Order of two Bloch levels at X in an orthorhombic lattice with space group Pmma

A particle in the infinite continuum has H = −∇² + V, with

V = 0.2 C₁ + 0.2 C₂ + 0.1 C₃
C₁ = cos y
C₂ = sin x sin z
C₃ = cos y cos z

The coordinates are the phases bᵢ·r of the cell's reciprocal basis, so ∇² = ∂x² + 1.5∂y² + 2∂z², with energies in units of ħ²b₁²/2m. Reciprocal vectors G = (h, j, l) have integer entries, and |G|² = h² + 1.5j² + 2l².

At Bloch vector k = (1/2, 0, 0), sector A is even under (x, y, z) → (x, −y, z), and odd under (−x + π, y, z). Sector B is even under (−x, −y, −z), and odd under (x, −y, z). Bound their lowest levels, E_A and E_B, and Δ = E_B − E_A.

Bounds and percentage ranges are rounded outwards (lower limits down, upper ones up), and each term in a sum's upper bound is rounded up. Percentages, and bounds on Δ for this V, come from the printed numbers.

Term by term V ≥ −(0.2×1 + 0.2×1 + 0.1×1) = −0.5, and subdividing the cell proves V ≥ v = −0.424.

Sector A has symmetrized waves of kinetic energy 0.25, 1.75, 2.25, …, of which eight are needed.

function | kinetic energy t | mean square
f₁ = cos(x/2) − sin(x/2) | 0.25 | 1
f₂ = cos(x/2) cos y − sin(x/2) cos y | 1.75 | 1/2
f₃ = cos(x/2 + z) − sin(x/2 − z) | 2.25 | 1
f₄ = sin(x/2 + z) − cos(x/2 − z) | 2.25 | 1
f₅ = cos(x/2 + z) cos y − sin(x/2 − z) cos y | 3.75 | 1/2
f₆ = sin(x/2 + z) cos y − cos(x/2 − z) cos y | 3.75 | 1/2
f₇ = cos(3x/2 + z) + sin(3x/2 − z) | 4.25 | 1
f₈ = sin(3x/2 + z) + cos(3x/2 − z) | 4.25 | 1

C₁f₁ = f₂
C₂f₁ = −(1/4) f₃ − (1/4) f₄ − (1/4) f₇ + (1/4) f₈
C₃f₁ = (1/2) f₅ − (1/2) f₆
Vf₁ = 0.2 f₂ − 0.05 f₃ − 0.05 f₄ + 0.05 f₅ − 0.05 f₆ − 0.05 f₇ + 0.05 f₈

So f₁ has energy θ = 0.25, and squared couplings (after normalization) w₂ = 0.2²/2 = 0.02, w₃ = 0.05² = 0.0025, w₄ = 0.05² = 0.0025, w₅ = 0.05²/2 = 0.00125, w₆ = 0.05²/2 = 0.00125, w₇ = 0.05² = 0.0025 and w₈ = 0.05² = 0.0025. Orthogonal to f₁, H ≥ t + v ≥ 1.75 − 0.424 = 1.326. By the Schur complement, any E below 1.326 with Σ w/(t + v − E) ≤ θ − E is a lower bound. At E = 0.226 the sum is 0.02/1.1 + 0.005/1.6 + 0.0025/3.1 + 0.005/3.6 ≤ 0.0182 + 0.0032 + 0.0009 + 0.0014 = 0.0237, and θ − E = 0.024, so E_A ≥ 0.226. Temple's inequality, with variance Σw = 0.0325 and the second level at least 1.326, gives 0.25 − 0.0325/1.076 ≥ 0.219. V averages 0 in f₂, so f₁ + u f₂ has energy (0.25 + 0.2 u + 0.875 u²)/(1 + 0.5 u²), and u = −0.13 gives E_A ≤ 0.237.

Sector B starts at t = 1.75, 3.75, 3.75, …, of which eight are needed.

function | t | mean square
g₁ = sin(x/2) sin y | 1.75 | 1/4
g₂ = sin(x/2 + z) sin y | 3.75 | 1/4
g₃ = sin(x/2 − z) sin y | 3.75 | 1/4
g₄ = sin(3x/2 + z) sin y | 5.75 | 1/4
g₅ = sin(3x/2 − z) sin y | 5.75 | 1/4
g₆ = sin(x/2) sin 2y | 6.25 | 1/4
g₇ = sin(x/2 + z) sin 2y | 8.25 | 1/4
g₈ = sin(x/2 − z) sin 2y | 8.25 | 1/4

C₁g₁ = (1/2) g₆
C₂g₁ = (1/4) g₂ − (1/4) g₃ − (1/4) g₄ + (1/4) g₅
C₃g₁ = (1/4) g₇ + (1/4) g₈
Vg₁ = 0.05 g₂ − 0.05 g₃ − 0.05 g₄ + 0.05 g₅ + 0.1 g₆ + 0.025 g₇ + 0.025 g₈

Here θ = 1.75, and w₂ = 0.05² = 0.0025, w₃ = 0.05² = 0.0025, w₄ = 0.05² = 0.0025, w₅ = 0.05² = 0.0025, w₆ = 0.1² = 0.01, w₇ = 0.025² = 0.000625 and w₈ = 0.025² = 0.000625. E must stay below 3.75 − 0.424 = 3.326. At E = 1.7427 the sum is 0.005/1.5833 + 0.005/3.5833 + 0.01/4.0833 + 0.00125/6.0833 ≤ 0.00316 + 0.00140 + 0.00245 + 0.00021 = 0.00722, and θ − E = 0.0073, so E_B ≥ 1.7427. Temple's inequality, with variance Σw = 0.02125, gives 1.75 − 0.02125/1.576 ≥ 1.7365. V averages 0 in g₆, so g₁ + u g₆ has energy (1.75 + 0.2 u + 6.25 u²)/(1 + u²), and u = −0.022 gives E_B ≤ 1.7478.

So far 1.5057 ≤ Δ ≤ 1.5218, which already puts A lower. Now let P project on a sector's n functions of least kinetic energy, listed above or not. Ritz's upper bound ignores the rest. Schur's lower bound keeps the couplings to them, but lowers V to −0.424 among them. Aronszajn's lowers W = V + 0.424 ≥ 0 to WP(PWP)⁻¹PW, and also bounds the second level, which Temple's inequality needs.

sector | n | Ritz (upper) | Schur | Aronszajn | Temple | (upper − best lower)/splitting | time
A | 1 | 0.250 | 0.226 | 0.227 | 0.221 | 1.5% | 4 ms
A | 5 | 0.2344 | 0.2320 | 0.2320 | 0.2292 | 0.16% | 5 ms
A | 12 | 0.232311 | 0.232288 | 0.232288 | 0.232221 | 0.0015% | 4 ms
B | 1 | 1.7500 | 1.7427 | 1.7429 | 1.7365 | 0.47% | 4 ms
B | 4 | 1.7476 | 1.7434 | 1.7434 | 1.7390 | 0.28% | 4 ms
B | 11 | 1.7438401 | 1.7438366 | 1.7438366 | 1.7438241 | 0.00023% | 4 ms

Hence 1.5115256 ≤ Δ ≤ 1.5115521, and A is lower. Among all the levels at this k (uncertified), E_A is shared by bands 1 and 2 and E_B is shared by bands 3 and 4.

First-order perturbation theory gives Δ = 1.5. Second order gives 0.25 − 0.02/1.5 − 0.005/2 − 0.0025/3.5 − 0.005/4 ≈ 0.23220238 for A, which is provably too low, by 0.0056% to 0.0072% of |Δ|. For B it gives 1.75 − 0.005/2 − 0.005/4 − 0.01/4.5 − 0.00125/6.5 ≈ 1.74383547, which is provably too low, by 0.000074% to 0.00031% of |Δ|.

With λV in place of V, the two unrounded second-order sums predict Δ ≈ 1.5 + 0.01163 λ².

λ | predicted | certified Δ
−1 | 1.51 | [1.51, 1.52]
0.25 | 1.50 | [1.50, 1.51]
0.5 | 1.50 | [1.50, 1.51]
1 | 1.51 | [1.51, 1.52]
2 | 1.55 | [1.54, 1.55]
4 | 1.69 | [1.66, 1.67]